Four neutrons in the 0k17/2 shell with pairing and a quadrupole force: bounds on the ground state

Four neutrons occupy one j = 17/2 orbit, a finite basis of 18 states. In MeV,
H = −1.5 n₀ − 0.89 n₂ − 0.65 n₄ − 0.32 n₆ + 0.04 n₈ + 0.35 n₁₀ + 0.5 n₁₂ + 0.37 n₁₄ − 0.21 n₁₆,
where n_J counts the pairs of angular momentum J = 0, 2, …, 16. The pair energies are those of a quadrupole–quadrupole attraction, rounded, with a further 0.5 MeV of attraction for J = 0. Bound E, the lowest of the 126 levels with any total spin I.

Bounds are rounded outwards (lower ones down, upper ones up), and the certificate's collected terms down. Gaps and percentages come from the printed numbers.

⟨H⟩ depends only on the mean n_J ≥ 0, so minimizing it under any conditions that every state obeys bounds E from below. There are 4·3/2 = 6 pairs, so E ≥ 6·(−1.5) = −9. That minimum has n₀ = 6.

The square of the rank-k multipole operator (k = 1, …, 17) can't be negative. Recoupled into pairs, it is G_k = 4 + 2 Σ R_k(J) n_J ≥ 0, with R_k(J) = −18{17/2 17/2 J; 17/2 17/2 k} (a 6j symbol). With v particles unpaired (the seniority), the quasi-spin Casimir gives n₀ = (4 − v)(16 − v)/36. The levels divide into 1 with v = 0, 8 with v = 2 and 117 with v = 4, so n₀ ≤ 16/9.

Of these 18 inequalities the minimum violates ten. Each step imposes the violated one that raises the bound most. Only the closest runners-up are named, and bounds come from the unrounded minima.
1. G₁₇ ≈ 4 − 2 n₀ − 1.4316 n₂ − 0.6507 n₄ − 0.1839 n₆ − 0.0311 n₈ − 0.003 n₁₀ − 0.0001 n₁₂ − 3×10⁻⁶ n₁₄ − 2×10⁻⁸ n₁₆ is −8 there. Imposing G₁₇ ≥ 0 gives E ≥ −3.97, at n₀ ≈ 0.0709 and n₄ ≈ 5.93. In its place, G₃ (which was −8.0) would give −4.75, G₁ (which was −8.0) would give −5.94 and G₅ (which was −8.0) would give −6.20.
2. G₁ = 4 − (646 n₀ + 622 n₂ + 566 n₄ + 478 n₆ + 358 n₈ + 206 n₁₀ + 22 n₁₂ − 194 n₁₄ − 442 n₁₆)/323 is −6.53 there. Imposing G₁ ≥ 0 gives E ≥ −3.90, at n₀ ≈ 1.12, n₄ ≈ 2.70 and n₁₆ ≈ 2.18. In its place, G₃ (which was −0.39) would give −3.94, G₁₆ (which was −1.1) would give −3.95 and G₆ (which was −0.43) would give −3.96.
3. G₃ = 4 − (9044 n₀ + 7091 n₂ + 3241 n₄ − 994 n₆ − 3766 n₈ − 3595 n₁₀ − 329 n₁₂ + 3640 n₁₄ + 1904 n₁₆)/4522 is −1.09 there. Imposing G₃ ≥ 0 gives E ≥ −3.83, at n₀ ≈ 1.795, n₄ ≈ 0.02610, n₆ ≈ 2.135 and n₁₆ ≈ 2.043.
4. G₉ = 4 − (222870 n₀ − 47265 n₂ − 38985 n₄ + 72885 n₆ − 66921 n₈ + 48371 n₁₀ − 43813 n₁₂ + 78416 n₁₄ + 11084 n₁₆)/111435 is −1.18 there. Imposing G₉ ≥ 0 gives E ≥ −3.73, at n₀ ≈ 1.691, n₄ ≈ 0.5589, n₆ ≈ 1.316, n₈ ≈ 0.4128 and n₁₆ ≈ 2.021. In its place, G₁₅ (which was −0.91) would give −3.74.
5. G₇ ≈ 4 − 2 n₀ − 0.2706 n₂ + 0.8762 n₄ − 0.1587 n₆ − 0.5775 n₈ + 0.556 n₁₀ − 0.1241 n₁₂ − 0.1484 n₁₄ − 0.4522 n₁₆ is −0.253 there. Imposing G₇ ≥ 0 gives E ≥ −3.72, at n₀ ≈ 1.62, n₄ ≈ 0.628, n₆ ≈ 1.44, n₈ ≈ 0.278 and n₁₆ ≈ 2.03. In its place, G₁₅ (which was −0.10) would give −3.73.
Now all 18 hold, and G₁₇ is no longer tight. For a certificate, subtract the conditions with rounded multipliers, collect terms, and give all 6 pairs the lowest coefficient:
H ≥ H − 0.129 G₁ − 0.428 G₃ − 0.0558 G₉ − 0.048 G₇
≥ −2.644 − 0.179 n₀ + 0.018 n₂ − 0.179 n₄ − 0.180 n₆ − 0.180 n₈ + 0.089 n₁₀ + 0.461 n₁₂ + 0.683 n₁₄ − 0.180 n₁₆
≥ −2.644 − 6·0.180 ≥ −3.73. The unrounded certificate, which isn't printed, proves the stronger −3.72.
Leaving out one group at a time, the linear program falls to −6.43 without the odd-rank G_k, and can spare seniority or the even-rank G_k.

Trial states in this sector bound E from above. The one of seniority 0, with n_J ≈ 1.78, 0.14, 0.25, 0.36, 0.47, 0.58, 0.69, 0.81, 0.92, gives E ≤ −2.39. The best vector in 126 determinants (10 ms), with n_J ≈ 1.18, 0.05, 1.19, 1.15, 0.32, 0.08, 0.04, 0.07, 1.91, gives E ≤ −3.27. The best vector's excess of 0.46 MeV over −3.73 comes from the certificate's terms (multiplier times value in the unrounded state), led by 0.428·0.417 for G₃ (39%), 0.0558·1.26 for G₉ (15%), 0.048·1.46 for G₇ (15%), 0.863·0.0738 for n₁₄ (14%) and 0.641·0.0415 for n₁₂ (6%). The other 11% is rounding and smaller terms.

For O of the form a†a†a† (T1) or a†a†a (T2), the three-body terms of O†O + OO† ≥ 0 cancel, which leaves 46 matrix conditions on the n_J, of size ≤ 9. Step 5 violates 21, above all T2 at rank 19/2. That one implies −68 n₀ + 35 n₂ + 111 n₄ − 7 n₆ + 33 n₈ + 32 n₁₀ + 69 n₁₂ + 20 n₁₄ + 5 n₁₆ ≥ 0, where step 5 has −31, and this cut alone gives −3.69. With all 46, a minimum (uncertified) has n_J ≈ 1.38, 0.00, 1.04, 1.19, 0.37, 0.00, 0.00, 0.00, 2.02.
conditions | E ≥ | gap | time
sum rules | −9.00 | 159% | <1 ms
linear program | −3.72 | 13% | 2 ms
+ T1 | −3.72 | 13% | 20 ms
+ T2 | −3.54 | 7.5% | 60 ms
Gaps to the upper bound are shares of the 3.60 MeV of binding below 0.33, the mean energy of all states. So −3.54 ≤ E ≤ −3.27 MeV, with the lower bound from the T2 row, whose own certificate isn't printed.

At fixed I, Σ J(J + 1) n_J is fixed too, and each spin gets its own two lower bounds and upper bound. Here are eight of them.
I | levels | linear program | + T1, T2 | E ≤
0 | 3 | −3.72 | −3.54 | −3.27
2 | 5 | −3.40 | −3.26 | −2.94
3 | 2 | −3.05 | −2.83 | −1.23
4 | 7 | −3.38 | −3.24 | −2.56
5 | 4 | −3.03 | −2.81 | −1.08
6 | 8 | −3.35 | −3.22 | −2.25
7 | 5 | −2.99 | −2.77 | −0.87
8 | 9 | −3.31 | −3.16 | −1.98
The ground state lies at or below −3.27. Run on all 27 possible spins, listed or not, the linear program leaves I = 0, 2, 4, 6 or 8 for it, the least bound among the rest being −3.26 at I = 10. Adding T1 and T2 proves that I = 0, the least bound among the rest being −3.26 at I = 2.